Two bosons on a ring with a barrier

Two bosons (ħ = m = 1) move in the continuum on a ring of circumference 16, with −8 ≤ x ≤ 8, in the potential v(x) = 2χ[−0.5, 0.5], where χ is 1 on its interval and 0 elsewhere. They have the softened dipolar repulsion w(r) = 0.5/(r² + 1)^(3/2) along the chord r = (16/π)|sin(πΔx/16)|. E is the lowest level without flux. What does a flux Φ of half a quantum do?

Bounds, including those on w and one-particle levels, are rounded outwards (lower ones down, upper ones up). Tabulated gaps come from the printed numbers.

The lowest one-particle levels are:
Φ | orbital | free wavenumber | energy to first order in v | certified at least
0 | 1 | 0 | 0 + 0.1250 | 0.0185
0 | 2, 3 | ±(1/8)π | 0.0771 + 0.1250 ± 0.1218 | 0.0794, 0.1664
0 | 4, 5 | ±(1/4)π | 0.3084 + 0.1250 ± 0.1125 | 0.3176, 0.4600
½ | 1, 2 | ±(1/16)π | 0.0193 + 0.1250 ± 0.1242 | 0.0198, 0.0740
Dropping w gives E ≥ 2 × 0.0185 = 0.0370, and w ≥ w(16/π) ≥ 0.003 raises that to 0.0400.

A preliminary trial state gives E ≤ 0.09. Bazley's inequality w ≥ P[P(w + c)⁻¹P]⁻¹P − c holds for any projection P and shift c > 0. If P keeps the orbital products with energy under the cutoff 0.09 + c, all others stay at or above 0.09, and a finite matrix gives the bound. For the orbitals (1,1) alone, ⟨w⟩ ≈ 0.090 would become 1/12.20 − 0.05 ≈ 0.032 at c = 0.05. The cutoff 0.14 keeps (1,1) and (1,2), where 1/(w + 0.05) ≈ [[12.203, 0], [0, 10.300]]. From unrounded entries and orbital energies, H becomes [[0.069, 0], [0, 0.145]], which gives 0.069. The best trial state's main configurations in the first eight orbitals have these uncertified weights.
orbitals | energy | in that matrix's lowest state | in the best trial state
(1,1) | 2 × 0.0185 = 0.0370 | 1.0000 | 0.8393
(2,2) | 2 × 0.0794 = 0.1588 | left out | 0.1064
(1,3) | 0.0185 + 0.1664 = 0.1849 | left out | 0.0413
(3,3) | 2 × 0.1664 = 0.3328 | left out | 0.0078
(2,4) | 0.0794 + 0.3176 = 0.3970 | left out | 0.0027
(4,4) | 2 × 0.3176 = 0.6352 | left out | 0.0011
(3,5) | 0.1664 + 0.4600 = 0.6264 | left out | 0.0006
all others | – | under 0.0005 | 0.0008

Rayleigh–Ritz gives upper bounds, and gaps are relative to w's effect, 0.0507.
c | cutoff | states | lower | upper | gap | time
0.05 | 0.14 | 2 | 0.069 | 0.128 | 116% | 20 ms
0.3 | 0.39 | 7 | 0.0846 | 0.0909 | 12% | 20 ms
1 | 1.09 | 22 | 0.08726 | 0.08819 | 1.8% | 20 ms
3 | 3.09 | 64 | 0.087666 | 0.087765 | 0.20% | 30 ms
10 | 10.09 | 208 | 0.0876987 | 0.0877066 | 0.016% | 60 ms
So 0.0876987 ≤ E ≤ 0.0877066. Even without w, the enclosures of the orbital energies would leave a gap of 2.9×10⁻⁶. The trial state has ⟨w⟩ ≈ 0.0263 and largest natural occupations 1.753, 0.219, 0.025, 0.002.

The same method encloses the other state.
state | bound without w | main orbitals and weight | lower | upper | minus E
lowest level at Φ = ½ | 0.0396 | (1,1), 82% | 0.0917236 | 0.0917290 | [0.0040170, 0.0040303]
The flux raises the ground state by between 0.0040170 and 0.0040303.

Other repulsions give:
w | ground state at Φ = 0 | at Φ = ½ | shift
0.05/(r² + 1)^(3/2) | [0.04553, 0.04554] | [0.04845, 0.04846] | [0.00291, 0.00293]
0.125/(r² + 1)^(3/2) | [0.05632, 0.05633] | [0.05960, 0.05962] | [0.00327, 0.00330]
0.25/(r² + 1)^(3/2) | [0.07015, 0.07016] | [0.07385, 0.07386] | [0.00369, 0.00371]
0.75/(r² + 1)^(3/2) | [0.09836, 0.09838] | [0.10243, 0.10244] | [0.00405, 0.00408]